Handy–Bessis bounds for the potential 6x⁶ − 12x² on −1 < x < 1

A particle is held in −1 < x < 1 by hard walls, where ψ = 0. It has H = ½p² + V, with V = 6x⁶ − 12x² and ħ = m = 1. V has local minima of −6.53 at x ≈ ±0.904; a local maximum of 0 at x = 0. Bound the lowest level, E₀.

Bounds, including derived ones, are rounded outwards (lower ones down, upper ones up). Widths and widening factors come from the printed numbers.

The lowest state has no node, so μₜ = ∫xᵗψ dx are the moments of a positive measure. For a test function h, (H − E)h = R with
  R = −0.5h″ + (6x⁶ − 12x² − E)h.
At E = E₀, ∫Rψ dx = −σh(−1) − σh(1), where σ = 0.5|ψ′| at x = 1. Taking h = xᵗ for even t gives
  6μₜ₊₆ − 12μₜ₊₂ − Eμₜ − 0.5t(t − 1)μₜ₋₂ + 2σ = 0
With μ₀ = 1, in terms of E, μ₂, μ₄ and μ₆,
  σ = 0.5E + 6μ₂ − 3μ₆
  μ₈ = (1 − E − 12μ₂ + Eμ₂ + 12μ₄ + 6μ₆)/6
  μ₁₀ = (−E − 6μ₂ + Eμ₄ + 18μ₆)/6
  μ₁₂ = (2 − 3E − 36μ₂ + 2Eμ₂ + 39μ₄ + 18μ₆ + Eμ₆)/6
  μ₁₄ = (−17E − E² − 144μ₂ − 12Eμ₂ + E²μ₂ + 24Eμ₄ + 420μ₆ + 6Eμ₆)/36

Their Hankel matrix must be positive, also when weighted by 1 − x². For instance,
  μ₄μ₈ − μ₆² = (μ₄ − Eμ₄ − 12μ₂μ₄ + Eμ₂μ₄ + 12μ₄² + 6μ₄μ₆ − 6μ₆²)/6 ≥ 0
Where that fails, some h has R > 0 and is not negative at a wall, which the integral above forbids at E₀. At E = −1.4,
  h = −x⁴ + 0.4x² + 0.62
  h″ = −12x² + 0.8
  R = −6x¹⁰ + 2.4x⁸ + 15.72x⁶ − 6.2x⁴ − 0.88x² + 0.468
R is positive for −1 < x < 1, with minimum 0.072 at x ≈ ±0.567. As h > 0 too, the local energy E + R/h exceeds E, and E₀ > −1.4 (Barta).
At E = −0.542,
  h = −x¹⁰ + 3.05x⁸ − 1.4x⁶ − 3.41x⁴ + 0.957x² + 1.8034
  h″ = −90x⁸ + 170.8x⁶ − 42x⁴ − 40.92x² + 1.914
  R = −6x¹⁶ + 18.3x¹⁴ + 3.6x¹² − 57.602x¹⁰ + 69.1951x⁸ − 34.4184x⁶ + 7.66778x⁴ − 0.662106x² + 0.0204428
R is positive for −1 < x < 1, with minimum 0.0013 at x ≈ ±0.658. Also h > 0, so E₀ > −0.542.
At E = −0.3,
  h = −x⁶ + 2.4x⁴ − 0.5x² − 0.89
  h″ = −30x⁴ + 28.8x² − 1
  R = −6x¹² + 14.4x¹⁰ + 9x⁸ − 34.44x⁶ + 21.72x⁴ − 3.87x² + 0.233
R is positive for −1 < x < 1, with minimum 0.024 at x ≈ ±0.351. Here h(1) = 0.01, and h changes sign just inside the walls. Kept only where h < 0, so that hR < 0, the test function is a trial state of energy below E, so E₀ < −0.3.
At E = −0.42,
  h = −x⁸ − 3x⁶ + 11.3x⁴ − 2.6x² − 4.69
  h″ = −56x⁶ − 90x⁴ + 135.6x² − 5.2
  R = −6x¹⁴ − 18x¹² + 79.8x¹⁰ + 19.98x⁸ − 137x⁶ + 80.946x⁴ − 12.612x² + 0.6302
R is positive for −1 < x < 1, with minimum 0.043 at x ≈ ±0.324. Here h(1) = 0.01, and h changes sign just inside the walls, so E₀ < −0.42.
The table has the best bounds found as more moments are used, each with an exactly checked h. Diagonalization guides the search for E. The interval's width is relative to the first excitation energy, E₁ − E₀ ≈ 2.21.

moments up to | largest parity block | E₀ | width | seconds
x⁶ | 2 | ≥ −6.6 | — | 0.03
x⁸ | 3 | ≥ −3.5 | — | 0.03
x¹⁰ | 3 | [−1.2, 1.3] | 1.1 | 0.03
x¹² | 4 | [−0.71, −0.37] | 0.15 | 0.03
x¹⁴ | 4 | [−0.67, −0.45] | 0.10 | 0.03
x¹⁶ | 5 | [−0.5404, −0.5310] | 0.0043 | 0.04
x²⁰ | 6 | [−0.53586, −0.53569] | 7.7×10⁻⁵ | 0.05
x²⁴ | 7 | [−0.5357602, −0.5357558] | 2.0×10⁻⁶ | 0.06
x²⁸ | 8 | [−0.53575865, −0.53575852] | 5.9×10⁻⁸ | 0.07

With moments up to x¹²: leaving out the matrix weighted by 1 − x² widens the interval to [−3.7, 1.4], by a factor of 15.

E₀ is concave in the coefficient of x⁶ in V, with slope ⟨x⁶⟩. The same method gives E₀ ≥ −0.5725886 at 5 and E₀ ≥ −0.4998336 at 7. The chords to E₀ ≤ −0.53575852 at 6 put ⟨x⁶⟩ in [0.03592, 0.03684], and diagonalization gives 0.03637.

Let E* be the lowest level for odd states. With test functions x h,
  R = −0.5h″ − x⁻¹h′ + (6x⁶ − 12x² − E)h
  6μₜ₊₆ − 12μₜ₊₂ − Eμₜ − 0.5t(t + 1)μₜ₋₂ + 2σ = 0
  σ = 0.5E + 6μ₂ − 3μ₆
  μ₈ = (3 − E − 12μ₂ + Eμ₂ + 12μ₄ + 6μ₆)/6
  μ₁₀ = (−E − 2μ₂ + Eμ₄ + 18μ₆)/6
At E = 1.5,
  h = −x⁸ + 5x⁶ − 6.2x⁴ − 2.4x² + 4.61
  h′ = −8x⁷ + 30x⁵ − 24.8x³ − 4.8x
  h″ = −56x⁶ + 150x⁴ − 74.4x² − 4.8
  R = −6x¹⁴ + 30x¹² − 25.2x¹⁰ − 72.9x⁸ + 130.56x⁶ − 66.9x⁴ + 10.28x² + 0.285
R is positive for −1 < x < 1, with minimum 0.027 at x ≈ ±0.654. Also h > 0, so E* > 1.5.
At E = 2,
  h = −x⁶ + 1.5x⁴ + 0.9x² − 1.394
  h′ = −6x⁵ + 6x³ + 1.8x
  h″ = −30x⁴ + 18x² + 1.8
  R = −6x¹² + 9x¹⁰ + 17.4x⁸ − 24.364x⁶ + 7.2x⁴ − 0.072x² + 0.088
R is positive for −1 < x < 1, with minimum 0.046 at x ≈ ±0.762. Here h(1) = 0.006, and h changes sign just inside the walls, so E* < 2.
Moments up to x²⁸ put E* in [1.67512368, 1.67512388], and E* − E₀ in [2.21088220, 2.21088253].